Using the spin of an open shell in a 2-RDM bound: 7 electrons in 6 orbitals of CN at 1.14 Å

CN, with its nuclei 1.14 Å apart along z. We keep 7 electrons in 6 localized ROHF/cc-pVDZ orbitals of the doublet, and freeze the other 6. Filled in the mean field: 1 = sp(N), 2 = πx(C–N), 3 = πy(C–N). Half filled: 4 = sp(C). Empty: 5 = πx*(C–N), 6 = πy*(C–N).

H = Σ h_pq E_pq + ½ Σ (pq|rs)(E_pq E_rs − δ_qr E_ps), where E_pq = a_p†a_q + b_p†b_q, and a and b annihilate up and down electrons. Our bounds are for this finite model, defined by these rounded integrals, with h_pq = h_qp, (pq|rs) = (qp|rs) = (rs|pq) and all others zero. All energies are in millihartree.
h11 = −3586, h22 = −3373, h33 = −3373, h44 = −2944, h55 = −3008, h66 = −3008, h14 = −64, h25 = 299, h36 = 299
(11|11) = 744, (11|22) = 486, (11|33) = 486, (11|44) = 316, (11|55) = 502, (11|66) = 502, (22|22) = 539, (22|33) = 495, (22|44) = 431, (22|55) = 532, (22|66) = 494, (33|33) = 539, (33|44) = 431, (33|55) = 494, (33|66) = 532, (44|44) = 654, (44|55) = 479, (44|66) = 479, (55|55) = 557, (55|66) = 513, (66|66) = 557
(12|12) = 44, (13|13) = 44, (14|14) = 30, (15|15) = 64, (16|16) = 64, (23|23) = 22, (24|24) = 22, (25|25) = 153, (26|26) = 15, (34|34) = 22, (35|35) = 15, (36|36) = 153, (45|45) = 45, (46|46) = 45, (56|56) = 22
(11|14) = 86, (11|25) = −165, (11|36) = −165, (22|14) = 8, (22|25) = −39, (22|36) = −34, (33|14) = 8, (33|25) = −34, (33|36) = −39, (44|14) = −61, (44|25) = 103, (44|36) = 103, (55|14) = 3, (55|25) = −22, (55|36) = −21, (66|14) = 3, (66|25) = −21, (66|36) = −22
(12|15) = −47, (12|24) = −3, (12|45) = −7, (13|16) = −47, (13|34) = −3, (13|46) = −7, (14|25) = −50, (14|36) = −50, (15|24) = −11, (15|45) = −12, (16|34) = −11, (16|46) = −12, (23|26) = −2, (23|35) = −2, (23|56) = 19, (24|45) = 26, (25|36) = 123, (26|35) = 15, (26|56) = −1, (34|46) = 26, (35|56) = −1

How cheaply can we narrow the window on the energy E of the lowest doublet, and how much comes from its spin alone? The variational 2-RDM (two-electron reduced density matrix) lower bound, or bootstrap, is a semidefinite program. Its unknowns are the one- and two-body moments (expectation values), and it minimizes ⟨H⟩ under conditions that the true state meets. The moments that it finds, the minimizer, need not be those of any state. They can be taken real, and averaged over spin rotations and the changes of orbitals' signs that leave H unchanged. For an open shell, averaging over rotations makes the program smaller but the bound weaker. We start with the sum rules ⟨N⟩ = 7, ⟨E_pq N⟩ = 7⟨E_pq⟩ and ⟨S²⟩ = ¾, and with ⟨O†O⟩ ≥ 0 for every O that removes two electrons (the P condition), adds two (Q) or moves one (G). Our plan from the start is to take the state with Sz = S in place of the average over rotations. In the first step we compare that with some cheap conditions, and then we set a target for the gap. At each later step we try further conditions, going on to larger ones, up to a limit, if none gains much. We shortlist them by their results, and from that list keep the cheapest that meets the target, or else the cheapest that gains at least nine tenths as much as the best.

For orbital 1, say, α1 = a1†a1, β1 = b1†b1, α1′ = 1 − α1, n1 = E11, q1 = n1 − 1, S1 is its spin, and z1, s1 and d1 project on zero, single and double occupation. A configuration lists the number of electrons in each orbital. The upper bound comes from a trial state, here the lowest doublet eigenvector, at −13953.08. Its main configurations, with their weights rounded down, are 222100 90.3%, 211111 2.0%, 202120 1.6%, 220102 1.6%, 122200 0.89%, 212110 0.85%. Numbers are computed in floating point unless they are called proved. Proved bounds are rounded outwards. Unproved energies and gains can be off by 1 in their last digit, as we round them so that they add up. Working uses the printed numbers, an expectation value given without working uses the unrounded moments, and a 0 may be a small number rounded.

Step 1. P, Q and G give −13970.90, which leaves a gap of 17.82. We show a few of the moments, rounded, in units of 10⁻³. We mostly pick ones that differ a lot from the trial state's, or that a test below depends on.
moment | meaning | trial state | minimizer
d5 | πx*(C–N) doubly occupied | 21 | 38
d6 | πy*(C–N) doubly occupied | 21 | 38
q4 | excess electrons in sp(C) | 19 | 72
s4 | sp(C) singly occupied | 979 | 926
S2·S5 | spin correlation of πx(C–N) and πx*(C–N) | −14 | −19
S3·S6 | spin correlation of πy(C–N) and πy*(C–N) | −14 | −19
E62E53 | electrons from πx(C–N) to πy*(C–N) and from πy(C–N) to πx*(C–N) | 41 | 106
Against the trial state, the minimizer changes the terms of H that move no electrons by +23.3. Among the others, it saves most on moving two electrons from πx(C–N) and πy(C–N) to πx*(C–N) and πy*(C–N) (−12.4), then an electron from πx(C–N) to πx*(C–N) (−7.6), then an electron from πy(C–N) to πy*(C–N) (−7.6).

In this step we search separately for inequalities that involve the total spin, and reserve up to two numbered tests for them, even if other kinds of test promise more. To find the other numbered tests, we scan thousands of simple inequalities and equations at the minimizer, and pick a few that it breaks, favouring short ones with a large estimated gain.

(1) While πy*(C–N) holds one electron, the other orbitals have spin 0 or 1, to make ½ in all. Then S6·S = ½(S² + S6² − (S − S6)²) is ¾ or −¼. So S6·S ≥ −¼ s6.
⟨S6·S⟩ = ⟨¾ s6 + S1·S6 + S2·S6 + S3·S6 + S4·S6 + S5·S6⟩ = ¾(13) + 3 + 7 + (−19) + (−4) + (−6) = −9.25
⟨¼ s6 + S6·S⟩ = ¼(13) + (−9.25) = −6, which is impossible. The trial state gives 15.1. Mixing in 6/21.1 ≈ 28% of the trial state would repair it, so alone it can close at most that much of the gap.

(2) Let T = S5 + S6, the spin of πx*(C–N) and πy*(C–N), and R = S − T. They must couple to spin ½, so T·S = ½(S² + T² − R²) is 0 if T² = 0, and otherwise has these ranges: T² = ¾, −¼ to ¾; T² = 2, −½ to 1. So T² + 3 T·S ≥ 0.
⟨T²⟩ = ⟨¾ s5 + ¾ s6 + 2 S5·S6⟩ = ¾(13) + ¾(13) + 2(−6) = 7.5
⟨T·R⟩ = ⟨S1·S5 + S2·S5 + S3·S5 + S4·S5 + S1·S6 + S2·S6 + S3·S6 + S4·S6⟩ = 3 + (−19) + 7 + (−4) + 3 + 7 + (−19) + (−4) = −26
With T·S = T² + T·R, ⟨T² + 3 T·S⟩ = ⟨4 T² + 3 T·R⟩ = 4(7.5) + 3(−26) = −48, which is impossible. The trial state gives 76. So alone it can close at most 48/124 ≈ 39% of the gap.

(3) W = 2 S2·S5 + S5·S6 vanishes unless πx*(C–N) has an unpaired electron. If only orbital 2 has one too, W ≥ −3/2, and if only 6 has, W ≥ −¾. If both have, W is ¾ in the quartet and −¾ ± ½√3 in the doublets. So, rounding down, W ≥ −(13/8) s5.
⟨(13/8) s5 + 2 S2·S5 + S5·S6⟩ = (13/8)(13) + 2(−19) + (−6) ≈ −22.9, which is impossible. The trial state gives 21.5. So alone it can close at most 22.9/44.4 ≈ 52% of the gap.

Erdahl's T1 condition is ⟨O†O + OO†⟩ ≥ 0 for any sum O of products of three annihilators. The three-body terms cancel. T2 is like T1, but for products of a creator followed by two annihilators. Three sets in braces give the orbitals for each of O's three factors. We can ask that a few orbitals have a positive reduced density matrix, with only the electron numbers and spins that the other orbitals can complete. Its higher moments are new unknowns, shared with any other condition on those orbitals.
A condition's cost is its number of Lagrange multipliers: one for an equation or inequality, and r(r + 1)/2 for each spin block with r rows, which makes 2034 for P, Q and G. Its least eigenvalue is that of its matrix at the current minimizer, in the moments' units, with a row for each distinct product of operators. Its gain is the rise in the bound when we add it and solve again. A density matrix has a row for each allowed state. Higher moments are chosen to make the least eigenvalue as large as possible, even where kept conditions share them.
Instead of averaging over rotations, we can take the member |ψ⟩ of the multiplet with Sz = S. Its up and down moments are then separate unknowns, the sum rules say that N↑ − 4, N↓ − 3 and S₊ = Σ a_p†b_p annihilate it, and each block has one change in Sz instead of one spin.
To search for good orbitals for a type of condition, we estimate the gains of many choices, solve with up to three of the most promising, and list the best. Other candidates may just take the orbitals of a numbered test. In all we solve with 11 conditions, and list 9.
condition | cost | least eigenvalue | gain
(2) alone | 1 | – | 0.67
(1) alone | 1 | – | 0.07
(3) alone | 1 | – | 0.59
(1) for every choice of orbitals | 6 | – | 0.37
(3) for every choice of orbitals | 120 | – | 1.53
T2 on {5,6}†{2,3}{5,6} | 172 | −12 | 3.77
density matrices of {2,4,5}, {2,5,6} and {3,4,6} | 312 | −1.6 | 8.18
T1 on {2,4,6}{2,3,4,5}{2,3,4,5} | 650 | −19 | 6.90
P, Q and G for Sz = S | 5772 | – | 9.49
Taking Sz = S gains most in this table, but we put a low cap on the others' cost. Adding all of T1 instead would gain 11.12 at a cost of 2695. As planned, we take Sz = S from now on, and the gap falls to 8.33. We set a target of 0.7.

Step 2. The unit is now 10⁻⁴.
moment | meaning | trial state | minimizer
q4 | excess electrons in sp(C) | 194 | 405
n5n6 | electrons in πx*(C–N) times electrons in πy*(C–N) | 299 | 554
α2 − β2 | spin density of πx(C–N) | 43 | 107
α4 − β4 | spin density of sp(C) | 9559 | 9308
E52E63 | electrons from πx(C–N) to πx*(C–N) and from πy(C–N) to πy*(C–N) | −2684 | −2904

(4) X = β2′ + α6 − α3′ − β5 takes integer values, so X(X − 1) ≥ 0.
⟨½X(X − 1)⟩ = ⟨α3′ + β5 − β2′α3′ − β2′β5 + β2′α6 + α3′β5 − α3′α6 − β5α6⟩ = 380 + 373 − 117 − 359 + 138 + 112 − 380 − 175 = −28, which is impossible. The trial state gives 30. So alone it can close at most 28/58 ≈ 48% of the gap.

(5) In a doublet, the spins of πx*(C–N) and πy*(C–N) are correlated equally along every axis, since 3 S5z S6z − S5·S6 has spin 2, which can't couple ½ to ½.
⟨3 S5z S6z − S5·S6⟩ = ⟨½ α5α6 − ½ β5α6 − ½ α5β6 + a5†b6†b5a6 + ½ β5β6⟩ = ½(107) − ½(175) − ½(175) + 36 + ½(97) = −37, which is impossible.

T2′ extends T2 by letting each of its two squares add its own single annihilators, on any of the same orbitals, to O. Braces limit O to some orbitals. Spin-resolved P, Q and G count only the part of O|ψ⟩ whose spin equals its Sz = M ≥ 0. With O′ = [S₊, O] and O″ = [S₊, O′], its squared norm is ⟨O†O⟩ − ⟨O′†O′⟩/(2M + 2) + ⟨O″†O″⟩/(2(2M + 2)(2M + 3)). The quadrupole sum rules say that all two-body operators of spin 2 have zero expectation in a doublet.
We solve with 27 conditions, and list 12. From a long list like this one we also drop some at random, but never the best of all.
condition | cost | least eigenvalue | gain
(4) alone | 1 | – | 0.04
T1 on {1,4}{2,5}{2,5} | 116 | −49 | 0.58
quadrupole sum rules | 120 | – | 0.55
T2′ on {3,6}†{2,5}{2,5} | 348 | −68 | 0.51
T1 on {1,3,4,6} | 620 | −53 | 1.15
spin-resolved Q | 786 | −38 | 0.45
spin-resolved P | 786 | −3.6 | 0.01
T2 on {3,6}†{2,5}{1,2,4} | 1166 | −71 | 1.30
T2′ on {2,5,6} | 1896 | −74 | 0.52
T2′ on {5,6}†{2,5,6}{3,5,6} | 2508 | −75 | 1.18
T1 on {1,2,3,5,6} | 2660 | −66 | 2.06
spin-resolved G | 3294 | −51 | 1.01
We keep T1 on {1,2,3,5,6}, and the gap falls to 6.27.

Step 3.
moment | meaning | trial state | minimizer
q4 | excess electrons in sp(C) | 194 | 284
α1 − β1 | spin density of sp(N) | 187 | 233
α4 − β4 | spin density of sp(C) | 9559 | 9434
E41n4 | an electron from sp(N) to sp(C), times electrons in sp(C) | −836 | −977
E52E63 | electrons from πx(C–N) to πx*(C–N) and from πy(C–N) to πy*(C–N) | −2684 | −2950

(6) This tests the amplitude for moving an electron from πx(C–N) to πx*(C–N) with the T2 operators u = a1†b1b4, v = a4†b1b4, w = a5†b1b2 and x = a6†b1b3, writing (u,v) for ⟨u†v + vu†⟩.
(u,u) = ⟨α1′β1β4 + α1β1′β4′⟩ = ⟨β1′ − α1′β1′ + α1′β4 − β1′β4⟩ = 306 − 63 + 33 − 267 = 9
(v,v) = ⟨β1α4′β4 + β1′α4β4′⟩ = ⟨β4 + β1′α4 − β1′β4 − α4β4⟩ = 425 + 267 − 267 − 290 = 135
(w,w) = ⟨β1β2α5′ + β1′β2′α5⟩ = ⟨1 − β1′ − β2′ − α5 + β1′β2′ + β1′α5 + β2′α5⟩ = 10000 − 306 − 435 − 482 + 53 + 108 + 287 = 9225
(x,x) = ⟨β1β3α6′ + β1′β3′α6⟩ = ⟨1 − β1′ − β3′ − α6 + β1′β3′ + β1′α6 + β3′α6⟩ = 10000 − 306 − 435 − 482 + 53 + 108 + 287 = 9225
(u,v) = ⟨a4†a1β1′ − a4†a1β4⟩ = 42 − 56 = −14
(u,w) = ⟨−a5†b4†b2a1⟩ = −327
(u,x) = ⟨−a6†b4†b3a1⟩ = −327
(v,w) = ⟨−a5†b4†b2a4⟩ = 793
(v,x) = ⟨−a6†b4†b3a4⟩ = 793
(w,x) = ⟨−a6†b2†b3a5⟩ = 150
For O = 10u − 8v + w + x, (O,O) = 100(9) + 64(135) + 9225 + 9225 − 160(−14) + 20(−327) + 20(−327) − 16(793) − 16(793) + 2(150) = −7926, which is impossible. The trial state gives 1432. So alone it can close at most 7926/9358 ≈ 85% of the gap.

We solve with 21 conditions, and list 12.
condition | cost | least eigenvalue | gain
(6) alone | 1 | – | 0.40
(6) with any coefficients | 10 | −48 | 0.41
quadrupole sum rules | 120 | – | 0.33
density matrix of {2,3,5} | 218 | – | 0.13
density matrices of all pairs | 390 | – | 0.06
T2′ on {1,4}†{1}{2,5} | 440 | −26 | 0.15
spin-resolved Q | 786 | −23 | 0.34
spin-resolved P | 786 | −0.04 | 0.00
T1 on {1,3,4,5,6} | 2660 | −34 | 0.59
spin-resolved G | 3294 | −43 | 0.70
all of T1 | 8610 | −59 | 2.58
T2 on {1,2,3,4,5}†{3,4,6}{1,3,4,6} | 12060 | −45 | 0.99
We keep all of T1, and the gap falls to 3.69.

Step 4.
moment | meaning | trial state | minimizer
q4 | excess electrons in sp(C) | 194 | 273
z1 | sp(N) empty | 38 | 48
α2 − β2 | spin density of πx(C–N) | 43 | 71
α4 − β4 | spin density of sp(C) | 9559 | 9469
E52E63 | electrons from πx(C–N) to πx*(C–N) and from πy(C–N) to πy*(C–N) | −2684 | −2876
Against the trial state, the minimizer changes the terms of H that move no electrons by +7.6. Among the others, it saves most on moving two electrons from πx(C–N) and πy(C–N) to πx*(C–N) and πy*(C–N) (−4.7), then a pair from πx(C–N) to πx*(C–N) (−1.9), then a pair from πy(C–N) to πy*(C–N) (−1.9).

(7) This tests the amplitude for moving two electrons from sp(N) and sp(C) to πx(C–N) and πx*(C–N) with the T2 operators u = a1†b1b4, v = a1†b2b5, w = a1†b3b6 and x = a4†b1b4.
(u,u) = ⟨α1′β1β4 + α1β1′β4′⟩ = ⟨β1′ − α1′β1′ + α1′β4 − β1′β4⟩ = 257 − 48 + 18 − 227 = 0
(v,v) = ⟨α1′β2β5 + α1β2′β5′⟩ = ⟨β2′ − α1′β2′ + α1′β5 − β2′β5⟩ = 437 − 15 + 30 − 337 = 115
(w,w) = ⟨α1′β3β6 + α1β3′β6′⟩ = ⟨β3′ − α1′β3′ + α1′β6 − β3′β6⟩ = 437 − 15 + 30 − 337 = 115
(x,x) = ⟨β1α4′β4 + β1′α4β4′⟩ = ⟨β4 + β1′α4 − β1′β4 − α4β4⟩ = 402 + 250 − 227 − 278 = 147
(u,v) = ⟨b2†b5†b4b1⟩ = 25
(u,w) = ⟨b3†b6†b4b1⟩ = 25
(u,x) = ⟨a4†a1β1′ − a4†a1β4⟩ = 18 − 40 = −22
(v,w) = ⟨b3†b6†b5b2⟩ = −3
(v,x) = 0
(w,x) = 0
For O = 9u − 2v − 2w + x, (O,O) = 81(0) + 4(115) + 4(115) + 147 − 36(25) − 36(25) + 18(−22) + 8(−3) − 4(0) − 4(0) = −1153, which is impossible. The trial state gives 97.

(8) In a doublet, the spins of sp(N) and sp(C) are correlated equally along every axis, since 3 S1z S4z − S1·S4 has spin 2, which can't couple ½ to ½.
⟨3 S1z S4z − S1·S4⟩ = ⟨−½ α1′α4 + ½ β1′α4 + ½ α1′β4 + a1†b4†b1a4 − ½ β1′β4⟩ = −½(56) + ½(250) + ½(18) + 2 − ½(227) = −5.5, which is impossible.

We solve with 13 conditions, and list 12.
condition | cost | least eigenvalue | gain
(7) alone | 1 | – | 0.08
(7) with any coefficients | 10 | −13 | 0.08
quadrupole sum rules | 120 | – | 0.23
spin-resolved P | 786 | −0.31 | 0.00
spin-resolved Q | 786 | −1.2 | 0.01
spin-resolved G | 3294 | −5.7 | 0.15
T2 on {2,3,5,6}†{2,3}{2,3,5,6} | 5112 | −22 | 0.36
T2 on {2,3,5,6} | 8432 | −23 | 0.41
T2 on {1,2,3,4,5}†{3,4,6}{1,3,4,6} | 12060 | −9.2 | 0.06
T2′ on {2,3,4,5,6}†{2,3,5,6}{2,3,4,5,6} | 35130 | −23 | 0.90
T2′ on {1,2,3,5,6} | 36960 | −26 | 1.00
T2 on {1,2,3,4,5,6}†{1,2,3,5,6}{1,2,3,5,6} | 47970 | −23 | 0.96
The last addition has cut the gain of spin-resolved Q from 0.34 to 0.01. We keep T2′ on {2,3,4,5,6}†{2,3,5,6}{2,3,4,5,6}, and the gap falls to 2.79.

Step 5.
moment | meaning | trial state | minimizer
q4 | excess electrons in sp(C) | 194 | 232
z1 | sp(N) empty | 38 | 47
α2 − β2 | spin density of πx(C–N) | 43 | 57
α4 − β4 | spin density of sp(C) | 9559 | 9510
E52E63 | electrons from πx(C–N) to πx*(C–N) and from πy(C–N) to πy*(C–N) | −2684 | −2823

(9) In a doublet, the spins of sp(N) and πx*(C–N) are correlated equally along every axis, since 3 S1z S5z − S1·S5 has spin 2, which can't couple ½ to ½.
⟨3 S1z S5z − S1·S5⟩ = ⟨−½ α1′α5 + ½ β1′α5 + ½ α1′β5 + a1†b5†b1a5 − ½ β1′β5⟩ = −½(33) + ½(70) + ½(26) + (−12) − ½(50) = −5.5, which is impossible.

(10) This tests the amplitude for moving two electrons from sp(N) and sp(C) to πx(C–N) and πx*(C–N) with the T2 operators u = a1†b1b4, v = a1†b2b5, w = a1†b3b6 and x = a3†b1b3.
(u,u) = ⟨α1′β1β4 + α1β1′β4′⟩ = ⟨β1′ − α1′β1′ + α1′β4 − β1′β4⟩ = 243 − 47 + 16 − 207 = 5
(v,v) = ⟨α1′β2β5 + α1β2′β5′⟩ = ⟨β2′ − α1′β2′ + α1′β5 − β2′β5⟩ = 415 − 11 + 26 − 324 = 106
(w,w) = ⟨α1′β3β6 + α1β3′β6′⟩ = ⟨β3′ − α1′β3′ + α1′β6 − β3′β6⟩ = 415 − 11 + 26 − 324 = 106
(x,x) = ⟨β1α3′β3 + β1′α3β3′⟩ = ⟨α3′ − β1′α3′ + β1′β3′ − α3′β3′⟩ = 358 − 42 + 32 − 192 = 156
(u,v) = ⟨b2†b5†b4b1⟩ = 29
(u,w) = ⟨b3†b6†b4b1⟩ = 29
(u,x) = ⟨−a3†b4†b3a1⟩ = 20
(v,w) = ⟨b3†b6†b5b2⟩ = −5
(v,x) = 0
(w,x) = ⟨a3†b6†b1a1⟩ = 28
For O = 10u − 3v − 2w − x, (O,O) = 100(5) + 9(106) + 4(106) + 156 − 60(29) − 40(29) − 20(20) + 12(−5) + 6(0) + 4(28) = −1214, which is impossible. The trial state gives 321. So alone it can close at most 1214/1535 ≈ 79% of the gap.

condition | cost | least eigenvalue | gain
(10) alone | 1 | – | 0.06
quadrupole sum rules | 120 | – | 0.18
density matrices of all pairs | 390 | – | 0.09
spin-resolved P | 786 | −1.2 | 0.02
spin-resolved Q | 786 | −4.7 | 0.04
spin-resolved G | 3294 | −11 | 0.11
T2 on {1,3}†{1,2,3}{3,4,5,6} | 5198 | −12 | 0.07
T2′ on {1,2,3,5,6} | 36960 | −3.1 | 0.14
T2′ on {1,3,4,5}†{1,3,4,5,6}{1,2,3,4,5,6} | 48816 | −14 | 0.39
We keep T2′ on {1,3,4,5}†{1,3,4,5,6}{1,2,3,4,5,6}, and the gap falls to 2.40.

In one more step we solve with 7 conditions, but the one that we would keep narrows the gap by only 3%. We stop without it.

The bound falls short of the target. All three spin-resolved conditions and the quadrupole sum rules, in place of our additions, would leave 6.65. Leaving out each addition in turn would lose 0.00, 0.32, 0.83 and 0.39. For comparison, P, Q and G for Sz = S would leave 3.69 with all of T1 at a cost of 8610, or 0.87 with all of T2′ at a cost of 109632.

For the conditions that we kept, the Lagrange multipliers write H as a constant plus terms with nonnegative expectation values (a sum-of-squares certificate, too long to print). Rounding them and the trial state, checking in exact arithmetic and rounding the result outwards proves −13955.49 ≤ E ≤ −13953.08.
Evaluating the certificate in the trial state shows where the remaining gap is, rounded so as to add up: 0.07 in P, 0.14 in Q, 1.09 in G, 0.25 in all of T1, 0.61 in T2′ on {2,3,4,5,6}†{2,3,5,6}{2,3,4,5,6} and 0.24 in T2′ on {1,3,4,5}†{1,3,4,5,6}{1,2,3,4,5,6}. The other condition has under 0.01.